Casimir inequalities for the spin-(1, ½, 1, ½, ½, 1) Heisenberg meta-phenylene chain

Each cell n ∈ ℤ has spins aₙ, bₙ, cₙ, dₙ, fₙ and gₙ of lengths 1, ½, 1, ½, ½ and 1 (ħ = 1), and

H = Σₙ [aₙ·bₙ + bₙ·cₙ + cₙ·fₙ + fₙ·gₙ + aₙ·dₙ + dₙ·gₙ + gₙ·aₙ₊₁].

Bound the ground-state energy per cell, e, in exact rationals by adding angular momenta.

Bounds and percentage ranges are rounded outwards (lower ends down, upper ends up), but a fraction's decimal after ≈ is rounded to the nearest. The gap and percentages come from the printed bounds.

Averaged over n, let x = ⟨aₙ·bₙ + fₙ·gₙ⟩/2, y = ⟨bₙ·cₙ + cₙ·fₙ⟩/2, z = ⟨aₙ·dₙ + dₙ·gₙ⟩/2 and u = ⟨gₙ·aₙ₊₁⟩, so that e = 2x + 2y + 2z + u. A block here is two groups of spins, with one coupling inside each and one between them. The pairs in a group of total length A add up to [A(A + 1) − Σs(s + 1)]/2, and groups of lengths A ≥ B have a scalar product in [−B(A + 1), AB]. A block's lowest level, averaged over its images under the lattice's symmetries, is a linear inequality on the means, and a linear program combines these.

Single bonds give x ≥ −1, y ≥ −1, z ≥ −1 and u ≥ −2, so e ≥ −2 − 2 − 2 − 2 = −8.

Blocks of three spins:
- b₁·(a₁ + c₁) ≥ −½×(2 + 1), so x + y ≥ −3/2 (the last optimum had −2).
- d₁·(a₁ + g₁) ≥ −½×(2 + 1), so z ≥ −3/4 (was −1).
- g₁·(d₁ + a₂) ≥ −1×(3/2 + 1), so z + u ≥ −5/2 (was −3).
Then e = 2(x + y) + z + (z + u) ≥ −3 − 3/4 − 5/2 = −25/4 = −6.25. An optimal point is x = −1/2, y = −1, z = −3/4, u = −7/4. Such blocks of four, five or six gain nothing in x, y, z and u alone.

All two-group blocks of up to six among seven consecutive spins (ordered a₁, b₁, c₁, d₁, f₁, g₁, a₂, …), with 22 unknowns, stay at −25/4.

From above, take products of blocks in which two groups at full length are coupled to their least total spin. The projection theorem gives the moments, and a bond between blocks has their product. Periods of 1 and 2 cells were searched.
- Single spins, repeated every two cells: point a₁, c₁, g₁, b₂, d₂, f₂ up and b₁, d₁, f₁, a₂, c₂, g₂ down. Then x = −1/2, y = −1/2, z = −1/2 and u = −1, so e ≤ −4.
- Pairs: nothing lower was found.
- Up to five spins, repeated every two cells: couple b₁ + f₁ (spin 1) with c₁ to a singlet, so that, for example, ⟨b₁·c₁⟩ = −1; likewise b₂ + f₂ with c₂; couple d₁ + a₂ (spin 3/2) with g₁ + d₂ (spin 3/2) to a singlet, so that, for example, ⟨d₁·d₂⟩ = −5/12, ⟨g₁·a₂⟩ = −5/3 and ⟨d₁·g₁⟩ = −5/6; couple g₂ with a₃ to a singlet, so that ⟨g₂·a₃⟩ = −2. Then x = 0, y = −1, z = (−2×5/6 + 2×0)/4 = −5/12 and u = (−5/3 − 2)/2 = −11/6, so e ≤ −14/3 ≈ −4.6667.

Numerically, locally translation-invariant density matrices on 9 spins certify e ≥ −5.724 (1 s for the best cluster tried), and a matrix-product state of bond dimension 32 certifies e ≤ −5.607 (1 s). The gap between the rational bounds −25/4 and −14/3 is 1.58, about 28% of |e| ≈ 5.607. By the numerical bounds, the rational lower bound's own error is 33 to 41% of that gap.

The matrix-product state has x = −0.577, y = −0.827, z = −0.668 and u = −1.462 (uncertified). Its excess over −25/4 is the sum of each inequality's slack times its multiplier:

inequality | slack | multiplier | product
x + y ≥ −3/2 | 0.096 | 2 | 0.192
z ≥ −3/4 | 0.082 | 1 | 0.082
z + u ≥ −5/2 | 0.370 | 1 | 0.370

These products, from the rounded means, add up to 0.644.

With coupling J on the u bonds, e = 2x + 2y + 2z + Ju. The inequalities above give:

J | optimal x, y, z, u | e ≥
0 to 2 | −1/2, −1, −3/4, −7/4 | −9/2 − (7/4)J
2 to 4 | −1/2, −1, −1/2, −2 | −4 − 2J